Barta's rule for the Hubbard model on a triangle

The bonds ⟨ij⟩ are 1–2, 1–3, 2–3. N electrons hop with amplitude −t, and a doubly occupied site costs U. Does Barta's rule, that E₀ ≥ min Hψ/ψ for positive ψ, apply to the lowest level E₀ of the sector named? Enclose that level.
  (a) N = 3; t = −1; U = 2; Sᶻ = 1/2; even under the site swap (1 2)
  (b) N = 3; t = 1; U = −4; Sᶻ = 1/2; even under the site swap (1 2)

Bounds are rounded outwards (lower ones down, upper ones up). Percentages come from the rounded numbers as printed.

(a) Label an empty site 0 and a full one 2, and order the creation operators by site, ↑ before ↓. A symmetry relabels them, and reordering gives a sign. The amplitudes (with their weights) are ψ₁ on 2↑0 (2), ψ₂ on 20↑ (2), ψ₃ on ↑↓↑ (2), ψ₄ on ↑02 (2). Configurations unrelated to these vanish in this sector. The weight w counts the configurations that share an amplitude, up to a sign. H is symmetric for the squared norm Σ wψ², and ⟨H⟩ = Σ wψ(Hψ)/Σ wψ². Now
  (Hψ)₁ = ψ₁ + ψ₂ − ψ₃
  (Hψ)₂ = ψ₁ + 2ψ₂ + 2ψ₃ − ψ₄
  (Hψ)₃ = −ψ₁ + 2ψ₂ − ψ₄
  (Hψ)₄ = −ψ₂ − ψ₃ + 3ψ₄
The rule needs every off-diagonal element of H to be negative or zero. Around ψ₃ → ψ₂ → ψ₄ → ψ₃ the elements are 2, −1, −1. An odd number are positive, and changing the signs of amplitudes keeps the elements' product. So they cannot all be made negative, and the rule does not apply.

For an upper bound, ψ = (6, −7, 11, 1) has Hψ = (−12, 13, −21, −1) and ⟨H⟩ = (−144 − 182 − 462 − 2)/(72 + 98 + 242 + 2) = −395/207 ≤ −1.9082. Yet (1, 3, 1, 3) goes to (3, 6, 2, 5), from which the rule would give the false E₀ ≥ 5/3.

Making every off-diagonal element negative can only lower E₀, as replacing ψ by |ψ| shows, and then the rule holds. That matrix maps (3, 4, 6, 2) to (−7, −9, −13, −4), so E₀ ≥ −7/3 ≥ −2.3334. Completing squares keeps the signs:
  ⟨ψ|H + 2|ψ⟩ = (2/3)(3ψ₁ + ψ₂ − ψ₃)² + (2/15)(7ψ₂ + 5ψ₃ − 3ψ₄)² + (4/5)(ψ₂ + ψ₄)² + 8ψ₄² ≥ 0,
so E₀ ≥ −2.

Hence −2 ≤ E₀ ≤ −1.9082, a gap of 4.8% of the trial energy's depth below the best unsymmetrized configuration (at 0). Numerically (uncertified) E₀ ≈ −1.9095, so the lower bound has 99% of the slack.

(b) Now
  (Hψ)₁ = −3ψ₁ − ψ₂ + ψ₃
  (Hψ)₂ = −ψ₁ − 4ψ₂ − 2ψ₃ + ψ₄
  (Hψ)₃ = ψ₁ − 2ψ₂ + ψ₄
  (Hψ)₄ = ψ₂ + ψ₃ − 5ψ₄
Around ψ₂ → ψ₁ → ψ₃ → ψ₂ the elements are −1, 1, −2, so again the rule does not apply.

For an upper bound, ψ = (−1, −6, −3, 7) has Hψ = (6, 38, 18, −44) and ⟨H⟩ = (−12 − 456 − 108 − 616)/(2 + 72 + 18 + 98) = −596/95 ≤ −6.2736. Yet (1, 2, 1, 3) goes to (−4, −8, 0, −12), from which the rule would give the false E₀ ≥ −4.

With its off-diagonal elements made negative, H maps (5, 11, 6, 11) to (−32, −72, −38, −72), so E₀ ≥ −72/11 ≥ −6.5455. Better,
  ⟨ψ|H + 13/2|ψ⟩ = (1/3)(2ψ₂ + 2ψ₃ + 3ψ₄)² + (1/7)(7ψ₁ − 2ψ₂ + 2ψ₃)² + (5/273)(13ψ₂ − 20ψ₃)² + (49/13)ψ₃² ≥ 0,
so E₀ ≥ −13/2.

Hence −6.5 ≤ E₀ ≤ −6.2736, a gap of 10% of the trial energy's depth below the best unsymmetrized configuration (at −4). Numerically E₀ ≈ −6.2749, so the lower bound has over 99% of the slack.